Both bounds from the moments of r₁₂: masses 4/3 and 1 with the repulsion e^(−r)/(6r)

In the 3D continuum, two particles around a fixed centre have, in scaled units,
H = 3p₁²/8 + p₂²/2 − 1/r₁ − 1/r₂ + V, with V = e^(−r₁₂)/(6r₁₂).
Bound the lowest energy E.

Final and intermediate bounds are rounded outwards (lower ones down, upper ones up), with their terms rounded in the safe direction and Δ down. Gaps come from the printed bounds.

1. The bare state. Without V the ground state is φ = exp(−4r₁/3 − r₂), at −7/6, and the next level is 3/8 higher. That alone gives E ≥ −1.16667. Convolving the two clouds gives u = r₁₂ the density −(18432u/343 − 1024u²/49)e^(−2u) + (18432u/343 + 768u²/49)e^(−8u/3), so
⟨u⟩ = 5295/2744, ⟨u²⟩ = 75/16, ⟨u³⟩ ≈ 13.6750, ⟨u⁴⟩ = 23805/512;
⟨ue^(u)⟩ ≈ 53.3149, ⟨u²e^(u)⟩ ≈ 250.162, ⟨u³e^(u)⟩ ≈ 1406.09, ⟨u⁴e^(u)⟩ ≈ 9214.78, ⟨u⁵e^(u)⟩ ≈ 69044.5;
⟨e^(−u)/u⟩ ≈ 0.230966, ⟨e^(−u)⟩ ≈ 0.210052, ⟨ue^(−u)⟩ ≈ 0.267894, ⟨u²e^(−u)⟩ ≈ 0.434793, ⟨u³e^(−u)⟩ ≈ 0.852487.

2. Lower bounds. For any f(u), write ⟨f⟩φ as fφ plus a part orthogonal to φ. A state's overlap with the first is limited by its ⟨V⟩, and with the second by its excitation energy, through Cauchy–Schwarz. So E ≥ −7/6 + Δ whenever 0 < Δ < 3/8 and ⟨f⟩²/Δ ≥ ⟨f²/V⟩ + Var f/(3/8 − Δ).
f = 1 is Bazley's choice: ⟨1/V⟩ ≤ 319.89 allows Δ = 0.00312, so E ≥ −1.16355.
f = 1 − 0.16u: f² = 1 − 0.32u + 0.0256u², ⟨f⟩ ≥ 0.69125, ⟨f²/V⟩ ≤ 55.554 and Var f ≤ 0.02468. As 0.69125²/0.00859 ≥ 55.554 + 0.02468/(3/8 − 0.00859), E ≥ −1.15808.
f = 1 − 0.31u + 0.0214u²: f² = 1 − 0.62u + 0.1389u² − 0.013268u³ + 0.00045796u⁴, ⟨f⟩ ≥ 0.50211, ⟨f²/V⟩ ≤ 17.270 and Var f ≤ 0.04244. As 0.50211²/0.01449 ≥ 17.270 + 0.04244/(3/8 − 0.01449), E ≥ −1.15218.

3. Upper bounds. The trial state g(u)φ lies ⟨(7/8)g′² + Vg²⟩/⟨g²⟩ above −7/6.
g = 1: E ≤ −7/6 + 0.038495 ≤ −1.12817.
g = 1 + 0.05u: g² = 1 + 0.1u + 0.0025u² and g′² = 0.0025, so E ≤ −7/6 + (0.002188 + 0.042107)/1.2046 ≤ −1.12989.
g = 1 + 0.06u − 0.003u²: g² = 1 + 0.12u − 0.0024u² − 0.00036u³ + 0.000009u⁴ and g′² = 0.0036 − 0.00072u + 0.000036u², so E ≤ −7/6 + (0.002082 + 0.042564)/1.2158 ≤ −1.12994.

Result: −1.15218 ≤ E ≤ −1.12994. Relative to the trial energy's rise above step 1, 0.03673, the gaps are 91.5% (constant f), 76.6% (linear f) and 60.5% (quadratic f).

Second case. Two particles around a fixed centre have, in scaled units,
H = 3p₁²/8 + p₂²/2 − 1/r₁ − 1/r₂ + V, with V = e^(−r₁₂)/(10r₁₂).

1. The bare state. As in the last case.

2. Lower bounds. Now E ≥ −7/6 + Δ whenever 0 < Δ < 3/8 and ⟨f⟩²/Δ ≥ ⟨f²/V⟩ + Var f/(3/8 − Δ).
f = 1 is Bazley's choice: ⟨1/V⟩ ≤ 533.15 allows Δ = 0.00187, so E ≥ −1.16480.
f = 1 − 0.16u: f² = 1 − 0.32u + 0.0256u², ⟨f⟩ ≥ 0.69125, ⟨f²/V⟩ ≤ 92.590 and Var f ≤ 0.02468. As 0.69125²/0.00515 ≥ 92.590 + 0.02468/(3/8 − 0.00515), E ≥ −1.16152.
f = 1 − 0.31u + 0.0214u²: f² = 1 − 0.62u + 0.1389u² − 0.013268u³ + 0.00045796u⁴, ⟨f⟩ ≥ 0.50211, ⟨f²/V⟩ ≤ 28.783 and Var f ≤ 0.04244. As 0.50211²/0.00872 ≥ 28.783 + 0.04244/(3/8 − 0.00872), E ≥ −1.15795.

3. Upper bounds. The trial state g(u)φ lies ⟨(7/8)g′² + Vg²⟩/⟨g²⟩ above −7/6.
g = 1: E ≤ −7/6 + 0.023097 ≤ −1.14356.
g = 1 + 0.03u: g² = 1 + 0.06u + 0.0009u² and g′² = 0.0009, so E ≤ −7/6 + (0.0007875 + 0.024382)/1.1199 ≤ −1.14419.
g = 1 + 0.04u − 0.003u²: g² = 1 + 0.08u − 0.0044u² − 0.00024u³ + 0.000009u⁴ and g′² = 0.0016 − 0.00048u + 0.000036u², so E ≤ −7/6 + (0.0007372 + 0.024650)/1.1308 ≤ −1.14421.

Result: −1.15795 ≤ E ≤ −1.14421. Relative to the trial energy's rise above step 1, 0.02246, the gaps are 91.7% (constant f), 77.1% (linear f) and 61.2% (quadratic f).

Third case. Two particles around a fixed centre have, in scaled units,
H = 3p₁²/8 + p₂²/2 − 1/r₁ − 1/r₂ + V, with V = e^(−r₁₂)/(20r₁₂).

1. The bare state. Without V the ground state is φ = exp(−4r₁/3 − r₂), at −7/6, and the next level is 3/8 higher. That alone gives E ≥ −1.166667. Convolving the two clouds gives u = r₁₂ the density −(18432u/343 − 1024u²/49)e^(−2u) + (18432u/343 + 768u²/49)e^(−8u/3), so
⟨u⟩ = 5295/2744, ⟨u²⟩ = 75/16, ⟨u³⟩ ≈ 13.6750, ⟨u⁴⟩ = 23805/512;
⟨ue^(u)⟩ ≈ 53.3149, ⟨u²e^(u)⟩ ≈ 250.162, ⟨u³e^(u)⟩ ≈ 1406.09, ⟨u⁴e^(u)⟩ ≈ 9214.78, ⟨u⁵e^(u)⟩ ≈ 69044.5;
⟨e^(−u)/u⟩ ≈ 0.230966, ⟨e^(−u)⟩ ≈ 0.210052, ⟨ue^(−u)⟩ ≈ 0.267894, ⟨u²e^(−u)⟩ ≈ 0.434793, ⟨u³e^(−u)⟩ ≈ 0.852487.

2. Lower bounds. Now E ≥ −7/6 + Δ whenever 0 < Δ < 3/8 and ⟨f⟩²/Δ ≥ ⟨f²/V⟩ + Var f/(3/8 − Δ).
f = 1 is Bazley's choice: ⟨1/V⟩ ≤ 1066.3 allows Δ = 0.000937, so E ≥ −1.165730.
f = 1 − 0.16u: f² = 1 − 0.32u + 0.0256u², ⟨f⟩ ≥ 0.69125, ⟨f²/V⟩ ≤ 185.18 and Var f ≤ 0.02468. As 0.69125²/0.002579 ≥ 185.18 + 0.02468/(3/8 − 0.002579), E ≥ −1.164088.
f = 1 − 0.31u + 0.0214u²: f² = 1 − 0.62u + 0.1389u² − 0.013268u³ + 0.00045796u⁴, ⟨f⟩ ≥ 0.50211, ⟨f²/V⟩ ≤ 57.566 and Var f ≤ 0.04244. As 0.50211²/0.00437 ≥ 57.566 + 0.04244/(3/8 − 0.00437), E ≥ −1.162297.

3. Upper bounds. The trial state g(u)φ lies ⟨(7/8)g′² + Vg²⟩/⟨g²⟩ above −7/6.
g = 1: E ≤ −7/6 + 0.011549 ≤ −1.155117.
g = 1 + 0.014u: g² = 1 + 0.028u + 0.000196u² and g′² = 0.000196, so E ≤ −7/6 + (0.0001715 + 0.011845)/1.0549 ≤ −1.155275.
A quadratic term would gain less than 0.00002 (uncertified).

Result: −1.162297 ≤ E ≤ −1.155275. Relative to the trial energy's rise above step 1, 0.011392, the gaps are 91.8% (constant f), 77.4% (linear f) and 61.6% (quadratic f).